Bound states of a network with six attractive vertices and two leads

The wires are AB, AC, AD, AF, BE, CE, DF of length 1. Half-infinite leads start at A and D. A continuous ψ has the energy ∫ψ′² + Σαψ(vertex)², with α = −3/2 at A, B and E; α = −1 at C, D and F. Count the levels λ = −κ² below the continuum, and bound them.

Bounds on λ and κ are rounded outwards (lower ones down, upper ones up), and for the supersolution κ coth κℓ is rounded down and κ/sinh κℓ up. Percentages and factors come from the printed bounds, and are rounded up.

For given vertex values, named after the vertices, the least energy is approached with ψ linear on the wires and nearly constant on the leads:

5A²/2 + B²/2 + C² + D² + E²/2 + F² − 2AB − 2AC − 2AD − 2AF − 2BE − 2CE − 2DF
= (1/2)(B − 2A − 2E)² + (C − A − E)² − (5/2)(E + 6A/5)² + (31/10)(A − 10D/31 − 10F/31)² + (21/31)(D − 41F/21)² − (40/21)F².

With two negative squares, there are exactly two negative levels.

Cutting every wire at its midpoint lowers all levels, and forcing ψ = 0 at a vertex's neighbours raises the lowest. Either way, each attractive vertex is left at the centre of a star, whose κ solves one equation.

vertex | cut star | pinned star
A | κ[1 + 4 tanh(κ/2)] = 3/2, κ ≤ 0.66 | unbound: Σ1/ℓ = 4 ≥ 3/2
B, E | κ[2 tanh(κ/2)] = 3/2, κ ≤ 1.307 | unbound: Σ1/ℓ = 2 ≥ 3/2
C, F | κ[2 tanh(κ/2)] = 1, κ ≤ 1.044 | unbound: Σ1/ℓ = 2 ≥ 1
D | κ[1 + 2 tanh(κ/2)] = 1, κ ≤ 0.624 | unbound: Σ1/ℓ = 2 ≥ 1

So λ₁ ≥ −1.71. No pinned star binds, though the network does.

For given vertex values, the least energy plus κ²∫ψ² is a quadratic form. Its matrix Q has the diagonal α + κ×(leads) + Σκ coth κℓ and the off-diagonals −κ/sinh κℓ. At κ = 1.1, (κ coth κℓ, κ/sinh κℓ) is (1.374, 0.824) for ℓ = 1. Rounded down and applied to (16, 45, 32, 9, 51, 12), Q gives

A: 5.096×16 − 0.824×(45 + 32 + 9 + 12) = 0.784
B: 1.248×45 − 0.824×(16 + 51) = 0.952
C: 1.748×32 − 0.824×(16 + 51) = 0.728
D: 2.848×9 − 0.824×(16 + 12) = 2.56
E: 1.248×51 − 0.824×(45 + 32) = 0.2
F: 1.748×12 − 0.824×(16 + 9) = 0.376

Such a positive vector with no negative row (a supersolution) makes Q positive semidefinite, so λ₁ ≥ −1.21. In general Q has one negative pivot for each level below −κ². Take the pivots from A to F.

At κ = 1.09 they are 5.06, 1.10, 1.58, 2.66, 0.059, 0.037, and at 1.089 the negative one is F's −0.055, so −1.1881 ≤ λ₁ ≤ −1.1859.
At κ = 0.502 they are 3.33, 0.389, 0.693, 0.874, −9.27, 0.0028, and at 0.501 the negative ones are E's −9.4 and F's −7.4×10⁻⁵, so −0.2521 ≤ λ₂ ≤ −0.2510.

Against those upper bounds, κ² of the deepest cut stars overstates the binding energies by at most 45% and a factor of 6.9, and the supersolution, with κ set just above the numerical ground state's, overstates the first by at most 2.1%.

With R the inverse of the zero-energy form's matrix, changing one α by −1/Rᵥᵥ makes that form singular, and a level passes through zero.

vertex | α | Rᵥᵥ | the count becomes
A | −3/2 | 0 | 2 for every α
B | −3/2 | 2/5 | 3 for α < −4
C | −1 | 3/5 | 3 for α < −8/3
D | −1 | −21/40 | 1 for α ≥ 19/21 ≈ 0.905
E | −3/2 | −2/5 | 1 for α ≥ 1
F | −1 | −21/40 | 1 for α ≥ 19/21 ≈ 0.905